Anticommutation bounds for the XYZ model on a square bipyramid

With Pauli matrices X, Y, Z on 6 sites, H is the sum of
XᵢXⱼ + 2YᵢYⱼ − 3ZᵢZⱼ on i–j = 1–2, 1–4, 1–5, 1–6, 2–3, 2–5, 2–6, 3–4, 3–5, 3–6, 4–5, 4–6
Bound its lowest eigenvalue E₀.

Bounds, including those on the stars' eigenvalues, are rounded outwards (lower ones down, upper ones up). Percentages come from the printed bounds.

The 36 terms alone give E₀ ≥ −12×1 − 12×2 − 12×3 = −72. If strings P anticommute in pairs, (Σ cP)² = Σ c². Split H into such groups, and add up their minima:
  X₁X₂ − 3Z₂Z₅ + 2Y₂Y₆ ≥ −√14
  2Y₁Y₂ + X₂X₃ − 3Z₂Z₆ ≥ −√14
  −3Z₁Z₂ + 2Y₁Y₅ + X₂X₅ ≥ −√14
  X₁X₄ − 3Z₁Z₅ + 2Y₁Y₆ ≥ −√14
  2Y₁Y₄ − 3Z₄Z₅ + X₄X₆ ≥ −√14
  −3Z₁Z₄ + X₁X₅ + 2Y₄Y₅ ≥ −√14
  X₁X₆ + 2Y₃Y₆ − 3Z₄Z₆ ≥ −√14
  −3Z₁Z₆ + X₂X₆ + 2Y₄Y₆ ≥ −√14
  2Y₂Y₃ − 3Z₃Z₄ + X₃X₅ ≥ −√14
  −3Z₂Z₃ + 2Y₃Y₄ + X₃X₆ ≥ −√14
  2Y₂Y₅ − 3Z₃Z₅ + X₄X₅ ≥ −√14
  X₃X₄ + 2Y₃Y₅ − 3Z₃Z₆ ≥ −√14
So E₀ ≥ −12×√14 ≥ −44.900.

Or split H into stars, each with half of each of one site's bonds. Their lowest eigenvalues are at least −6.15 for {1…6}, so E₀ ≥ −36.9.

From above, take a stabilizer state with Z₁Z₂ = Z₁Z₄ = Z₁Z₅ = Z₁Z₆ = Z₂Z₃ = +1. Then Z₂Z₅ = Z₁Z₂·Z₁Z₅ = +1, Z₂Z₆ = Z₁Z₂·Z₁Z₆ = +1, Z₃Z₄ = Z₁Z₂·Z₁Z₄·Z₂Z₃ = +1, Z₃Z₅ = Z₁Z₂·Z₁Z₅·Z₂Z₃ = +1, Z₃Z₆ = Z₁Z₂·Z₁Z₆·Z₂Z₃ = +1, Z₄Z₅ = Z₁Z₄·Z₁Z₅ = +1 and Z₄Z₆ = Z₁Z₄·Z₁Z₆ = +1. The other 24 terms average 0, as each anticommutes with one of these (X₁X₂ with Z₁Z₄, Y₁Y₂ with Z₁Z₄, X₁X₄ with Z₁Z₂, Y₁Y₄ with Z₁Z₂, X₁X₅ with Z₁Z₂, Y₁Y₅ with Z₁Z₂, X₁X₆ with Z₁Z₂, Y₁Y₆ with Z₁Z₂, …). So E₀ ≤ −12×3 = −36.

Diagonalization certifies −36.28428 ≤ E₀ ≤ −36.28427. Relative to that upper bound, the groups are 24% off, the stars 1.7% and the stabilizer state 0.78%. A moment bound minimizes ⟨H⟩ requiring only ⟨O†O⟩ ≥ 0, for O in the span of 1 and:
  the 18 single Paulis (6 moments after symmetry): E₀ ≥ −54.001, 49% off
  the 36 terms, knowing only which anticommute (Lovász): E₀ ≥ −44.900, 24% off
  the terms, with their true products (18 moments): E₀ ≥ −36.406, 0.34% off
  + all strings on a site or bond (27 moments, 0.1 s): E₀ ≥ −36.305, 0.057% off
  + products of touching terms (32 moments, 0.5 s): E₀ ≥ −36.2843, <0.001% off
  + products of any two terms (47 moments, 6 s): E₀ ≥ −36.2843, <0.001% off

Uncertified means of each type of term:
term | Lovász | last relaxation | a ground state
XX | −0.267 | 0.050 | 0.050
YY | −0.535 | −0.048 | −0.048
ZZ | 0.802 | 0.993 | 0.993